Partition function of an Ising spin glass on a random graph

Spins σ = ±1 on sites a to i have H = −ΣJσσ′ over 19 bonds.
J = 1: ad, ah, ci, fg, fi
J = −1: bc, ce, dg, gi, hi
J = 2: ac, af, bd, cd, de, di
J = −2: ab, ag, bf
Bound ln Z at kT = 2.

Bounds are rounded outwards (lower ones down, upper ones up), and the gaps between them come from the printed numbers.

As a trial state, keep only the tree ac, af, ag, bf, cd, de, di, hi. Correlations multiply along it, with t₁ = tanh(1/2) = 0.4621 and t₂ = tanh(1) = 0.7616, so the other bonds' J⟨σσ⟩ are: ab via f, 2t₂²; ad via c, t₂²; ah via cdi, −t₁t₂³; bc via fa, t₂³; bd via fac, −2t₂⁴; ce via d, −t₂²; ci via d, t₂²; dg via ca, t₂³; fg via a, −t₂²; fi via acd, t₂⁴; gi via acd, t₂⁴. Gibbs–Bogoliubov adds (2t₂² + 2t₂³ − t₁t₂³)/T to 9 ln 2 + 7 ln cosh(1) + ln cosh(1/2), so ln Z ≥ 10.314. Retuning the tree's correlations gives 10.872, with hi moving most, to −0.03.

If a random tree contains each bond with probability ρ, then H is the mean of tree models with couplings J/ρ, and convexity bounds ln Z from above. With the three trees
ad, af, bc, bf, ce, fg, gi, hi
ab, ac, af, ag, ah, bd, ci, de
ag, ah, bd, cd, de, dg, di, fi
equally likely, ln Z ≤ 9 ln 2 + (5/3) ln cosh(3) + (17/3) ln cosh(3/2) + (2/3) ln cosh(3/4) ≤ 15.107. Weighting all spanning trees by Π|J| makes ρ = |J| times the effective resistance: it runs from about 0.21 on ad to about 0.71 on de. The unrounded values give 15.079.

Any n sites can hold Σρ ≤ n − 1, and within that limit the best ρ evens out |J|/ρ. Taking the densest part each time, and then contracting it, gives the bonds among a, b, c, d, f, g, i, with Σ|J| = 23 for six tree bonds; then ce, de, with Σ|J| = 3 for one tree bond; then ah, hi, with Σ|J| = 2 for one tree bond. So ln Z ≤ 9 ln 2 + 6 ln cosh(23/12) + ln cosh(3/2) + ln cosh(1) ≤ 14.998, whatever the signs.

Splitting Z by the relative signs of some spins merges them into one, which feels the sum of their fields. Each line bounds one branch's ln Z with its own best ρ, after any constant ΣJσσ′/T among the merged spins.
a = d: field 4c + 2e + 2f − 3g + h + 2i; 1/2 + 8 ln 2 + ln cosh(2) + 3 ln cosh(11/6) + 2 ln cosh(3/2) + ln cosh(1) ≤ 13.0112
a = −d: field −4b − 2e + 2f − g + h − 2i; −1/2 + 8 ln 2 + 2 ln cosh(2) + 2 ln cosh(3/2) + 2 ln cosh(5/4) + ln cosh(1) ≤ 11.1114
a = d = f: field −2b + 4c + 2e − 2g + h + 3i; 3/2 + 7 ln 2 + 2 ln cosh(2) + 3 ln cosh(3/2) + ln cosh(1) ≤ 12.0022
a = d = −f: field 2b + 4c + 2e − 4g + h + i; −1/2 + 7 ln 2 + 2 ln cosh(2) + 3 ln cosh(3/2) + ln cosh(1) ≤ 10.0022
a = −d = f: field −6b − 2e + h − i; 1/2 + 7 ln 2 + ln cosh(3) + 4 ln cosh(1) + ln cosh(1/2) ≤ 9.5166
a = −d = −f: field −2b − 2e − 2g + h − 3i; −3/2 + 7 ln 2 + 2 ln cosh(3/2) + 3 ln cosh(7/6) + ln cosh(1) ≤ 7.1950
The table sums Z over these branches and those of further splits, giving each its own retuned tree for the lower bound. The spins are picked greedily for the upper bound, in an untimed search. Gaps are relative to ln Z − 9 ln 2, which by enumeration is 4.788.
spins merged | ln Z ≥ | ln Z ≤ | gap | time
ad | 10.990 | 13.151 | 45% | 0.1 s
adf | 11.004 | 12.207 | 25% | 0.1 s
adfc | 11.017 | 11.420 | 8.4% | 0.2 s
adfci | 11.025 | 11.026 | 0.021% | 0.03 s

Of eleven rings of 3 bonds, abd, afg, bcd, cde and fgi are frustrated; of 28 rings of 4 bonds, 15 are frustrated. Enumeration gives the levels −18 (×4), −16 (×4), −14 (×2), −12 (×20), … and ln Z = 11.026. Bethe's choice ρ = 1 gives 11.343, which the bounds already show to be too high. At other temperatures, without branching, ln Z is bounded as follows.
T | tree ≥ | exact | reweighted ≤
8 | 6.49 | 6.60 | 7.01
4 | 7.38 | 7.64 | 9.04
1 | 19.52 | 19.53 | 28.72
1/2 | 37.40 | 37.40 | 56.70